Rotating before bounding: eight Pauli strings on five qubits

Each site has a spin ½ with Pauli matrices X, Y, Z, and a string is a product of these. Enclose the lowest eigenvalue E₀ of
  (a) H = 3Y₄ + 3X₁X₂ + 2X₂X₅ − Y₁Z₂X₅ + X₁Z₃Z₄ + 3Z₁Z₃Z₄ + 3X₂Z₃X₄ + 2Y₃X₄X₅
  (b) H = −2Y₄ − 2X₁X₂ − 2X₂X₅ − Y₁Z₂X₅ − X₁Z₃Z₄ − Z₁Z₃Z₄ + 2X₂Z₃X₄ + Y₃X₄X₅
  (c) H = Y₄ − 2X₁X₂ − 2X₂X₅ − 2Y₁Z₂X₅ + 2X₁Z₃Z₄ + 2Z₁Z₃Z₄ − 2X₂Z₃X₄ − Y₃X₄X₅

Bounds, including intermediate ones, are rounded outwards (lower ones down, upper ones up). Percentages come from the rounded numbers as printed.

(a) A sum Σ aP of mutually anticommuting strings squares to Σ a², so it is at least −√(Σ a²). Splitting the terms into such groups,
  3X₁X₂ + 3Z₁Z₃Z₄ ≥ −√(9 + 9) = −3√2
  3X₂Z₃X₄ + 3Y₄ + 2Y₃X₄X₅ ≥ −√(9 + 9 + 4) = −√22
  2X₂X₅ − Y₁Z₂X₅ ≥ −√(4 + 1) = −√5
  X₁Z₃Z₄ ≥ −1
and E₀ ≥ −1 − 3√2 − √5 − √22 ≥ −12.1692.

A unitary U = exp(iθG/2) keeps the spectrum but changes this bound, so G and θ can be chosen to improve it. A string P that anticommutes with G becomes U†PU = cP + i·sPG, where c = cos θ and s = sin θ. G = Y₃Z₄X₅ with c = 0.6, s = −0.8 sends
  3Y₄ → 1.8Y₄ + 2.4Y₃X₄X₅, X₁Z₃Z₄ → 0.6X₁Z₃Z₄ − 0.8X₁X₃X₅, 3Z₁Z₃Z₄ → 1.8Z₁Z₃Z₄ − 2.4Z₁X₃X₅, 2Y₃X₄X₅ → 1.2Y₃X₄X₅ − 1.6Y₄
and gives H′ = 0.2Y₄ + 3.6Y₃X₄X₅ + 3X₁X₂ + 2X₂X₅ − Y₁Z₂X₅ + 0.6X₁Z₃Z₄ − 0.8X₁X₃X₅ + 1.8Z₁Z₃Z₄ − 2.4Z₁X₃X₅ + 3X₂Z₃X₄.

Grouping again,
  3X₁X₂ + 1.8Z₁Z₃Z₄ ≥ −3.499
  3X₂Z₃X₄ − 0.8X₁X₃X₅ − 2.4Z₁X₃X₅ + 3.6Y₃X₄X₅ ≥ −5.326
  0.6X₁Z₃Z₄ + 0.2Y₄ ≥ −0.633
  2X₂X₅ − Y₁Z₂X₅ ≥ −2.237
so E₀ ≥ −11.695.

For an upper bound, use the original H and take these blocks side by side (unnormalized, with Z = 1 on ↑):
  (1 + i)|↑↑↑⟩ + 4|↑↑↓⟩ − 4i|↑↓↑⟩ + (−1 + i)|↑↓↓⟩ + (1 + i)|↓↑↑⟩ + 2|↓↑↓⟩ − 2i|↓↓↑⟩ + (−1 + i)|↓↓↓⟩ on sites 1, 3 and 4, with ⟨X₁⟩ = 5/6, ⟨Y₁⟩ = 0, ⟨Y₄⟩ = ⟨X₁Z₃Z₄⟩ = ⟨Z₁Z₃Z₄⟩ = −1/2, ⟨Y₃X₄⟩ = −2/3, ⟨Z₃X₄⟩ = 1/2
  |↑↑⟩ + |↑↓⟩ − |↓↑⟩ − |↓↓⟩ on sites 2 and 5, with ⟨X₂⟩ = ⟨X₂X₅⟩ = −1, ⟨X₅⟩ = 1, ⟨Z₂X₅⟩ = 0
A term's mean is the product of its parts' means in the blocks. This gives ⟨H⟩ = 3·(−1/2) + 3·(5/6)·(−1) + 2·(−1) − 1/2 + 3·(−1/2) + 3·(−1)·(1/2) + 2·(−2/3) = −65/6 ≤ −10.8333.

Hence −11.695 ≤ E₀ ≤ −10.8333, a gap of 8.0% of the trial energy's depth below the spectrum's mean (at 0). Numerically (uncertified) E₀ ≈ −10.9928, so the lower bound has 81% of the slack.

(b) Grouping the terms,
  2X₂Z₃X₄ − X₁Z₃Z₄ − Z₁Z₃Z₄ − 2Y₄ ≥ −√(4 + 1 + 1 + 4) = −√10
  −2X₂X₅ − Y₁Z₂X₅ ≥ −√(4 + 1) = −√5
  −2X₁X₂ + Y₃X₄X₅ ≥ −3 (term by term)
and E₀ ≥ −3 − √5 − √10 ≥ −8.3984.

G = Y₃Z₄X₅ with c = 0.96, s = −0.28 sends
  −2Y₄ → −1.92Y₄ − 0.56Y₃X₄X₅, −X₁Z₃Z₄ → −0.96X₁Z₃Z₄ + 0.28X₁X₃X₅, −Z₁Z₃Z₄ → −0.96Z₁Z₃Z₄ + 0.28Z₁X₃X₅, Y₃X₄X₅ → 0.96Y₃X₄X₅ − 0.28Y₄
and gives H′ = −2.2Y₄ + 0.4Y₃X₄X₅ − 2X₁X₂ − 2X₂X₅ − Y₁Z₂X₅ − 0.96X₁Z₃Z₄ + 0.28X₁X₃X₅ − 0.96Z₁Z₃Z₄ + 0.28Z₁X₃X₅ + 2X₂Z₃X₄.

Grouping again,
  −2X₁X₂ + 0.28Z₁X₃X₅ ≥ −2.02
  2X₂Z₃X₄ − 0.96X₁Z₃Z₄ − 0.96Z₁Z₃Z₄ − 2.2Y₄ ≥ −3.269
  −2X₂X₅ − Y₁Z₂X₅ ≥ −2.237
  0.28X₁X₃X₅ + 0.4Y₃X₄X₅ ≥ −0.489
so E₀ ≥ −8.015.

For an upper bound, use the original H and take these blocks side by side:
  4|↑↑⟩ + (4 + i)|↑↓⟩ + (3 + i)|↓↑⟩ + 3|↓↓⟩ on sites 1 and 2, with ⟨X₁⟩ = 12/13, ⟨Z₁⟩ = ⟨Y₁Z₂⟩ = 7/26, ⟨X₂⟩ = ⟨X₁X₂⟩ = 25/26
  3|↑↑⟩ + (−1 + i)|↑↓⟩ + (−1 − i)|↓↑⟩ − 3i|↓↓⟩ on sites 3 and 4, with ⟨Y₄⟩ = 6/11, ⟨Y₃X₄⟩ = −7/11, ⟨Z₃X₄⟩ = −6/11, ⟨Z₃Z₄⟩ = 7/11
  |↑⟩ + |↓⟩ on site 5, with ⟨X₅⟩ = 1
This gives ⟨H⟩ = −2·(6/11) − 2·(25/26) − 2·(25/26) − 7/26 − (12/13)·(7/11) − (7/26)·(7/11) + 2·(25/26)·(−6/11) − 7/11 = −1094/143 ≤ −7.6503.

Hence −8.015 ≤ E₀ ≤ −7.6503, a gap of 4.8% of the trial energy's depth below the spectrum's mean (at 0). Numerically E₀ ≈ −7.7196, so the lower bound has 81% of the slack.

(c) Grouping the terms,
  −2X₂Z₃X₄ + 2X₁Z₃Z₄ + 2Z₁Z₃Z₄ − 2Y₁Z₂X₅ ≥ −√(4 + 4 + 4 + 4) = −4
  Y₄ − Y₃X₄X₅ ≥ −√(1 + 1) = −√2
  −2X₁X₂ − 2X₂X₅ ≥ −4 (term by term)
and E₀ ≥ −8 − √2 ≥ −9.4143.

G = X₂Z₃Z₄ with c = 0.96, s = 0.28 sends
  Y₄ → 0.96Y₄ − 0.28X₂Z₃X₄, −2Y₁Z₂X₅ → −1.92Y₁Z₂X₅ + 0.56Y₁Y₂Z₃Z₄X₅, −2X₂Z₃X₄ → −1.92X₂Z₃X₄ − 0.56Y₄
and gives H′ = 0.4Y₄ − 2.2X₂Z₃X₄ − 2X₁X₂ − 2X₂X₅ − 1.92Y₁Z₂X₅ + 0.56Y₁Y₂Z₃Z₄X₅ + 2X₁Z₃Z₄ + 2Z₁Z₃Z₄ − Y₃X₄X₅.
G = X₂X₃X₅ with c = 0.96, s = 0.28 sends
  −2.2X₂Z₃X₄ → −2.112X₂Z₃X₄ + 0.616Y₃X₄X₅, −1.92Y₁Z₂X₅ → −1.8432Y₁Z₂X₅ + 0.5376Y₁Y₂X₃, 2X₁Z₃Z₄ → 1.92X₁Z₃Z₄ − 0.56X₁X₂Y₃Z₄X₅, 2Z₁Z₃Z₄ → 1.92Z₁Z₃Z₄ − 0.56Z₁X₂Y₃Z₄X₅, −Y₃X₄X₅ → −0.96Y₃X₄X₅ − 0.28X₂Z₃X₄
and gives H″ = 0.4Y₄ − 2.392X₂Z₃X₄ − 0.344Y₃X₄X₅ − 2X₁X₂ − 2X₂X₅ − 1.8432Y₁Z₂X₅ + 0.5376Y₁Y₂X₃ + 0.56Y₁Y₂Z₃Z₄X₅ + 1.92X₁Z₃Z₄ − 0.56X₁X₂Y₃Z₄X₅ + 1.92Z₁Z₃Z₄ − 0.56Z₁X₂Y₃Z₄X₅.

Grouping again,
  −2X₁X₂ − 0.56Z₁X₂Y₃Z₄X₅ ≥ −2.077
  0.5376Y₁Y₂X₃ − 2X₂X₅ + 0.56Y₁Y₂Z₃Z₄X₅ ≥ −2.146
  −2.392X₂Z₃X₄ + 1.92X₁Z₃Z₄ + 1.92Z₁Z₃Z₄ − 1.8432Y₁Z₂X₅ ≥ −4.062
  0.4Y₄ − 0.344Y₃X₄X₅ − 0.56X₁X₂Y₃Z₄X₅ ≥ −0.77
so E₀ ≥ −9.055.

For an upper bound, use the original H and take these blocks side by side:
  3|↑↑⟩ + (3 + i)|↑↓⟩ + (2 + i)|↓↑⟩ + 2|↓↓⟩ on sites 1 and 2, with ⟨X₁⟩ = 6/7, ⟨Z₁⟩ = ⟨Y₁Z₂⟩ = 5/14, ⟨X₂⟩ = ⟨X₁X₂⟩ = 13/14
  (2 + i)|↑↑⟩ + 7|↑↓⟩ + 7i|↓↑⟩ + (1 − 2i)|↓↓⟩ on sites 3 and 4, with ⟨Y₄⟩ = −7/27, ⟨Y₃X₄⟩ = 22/27, ⟨Z₃X₄⟩ = 14/27, ⟨Z₃Z₄⟩ = −22/27
  |↑⟩ + |↓⟩ on site 5, with ⟨X₅⟩ = 1
This gives ⟨H⟩ = −7/27 − 2·(13/14) − 2·(13/14) − 2·(5/14) + 2·(6/7)·(−22/27) + 2·(5/14)·(−22/27) − 2·(13/14)·(14/27) − 22/27 = −76/9 ≤ −8.4444.

Hence −9.055 ≤ E₀ ≤ −8.4444, a gap of 7.2% of the trial energy's depth below the spectrum's mean (at 0). Numerically E₀ ≈ −8.5426, so the lower bound has 84% of the slack.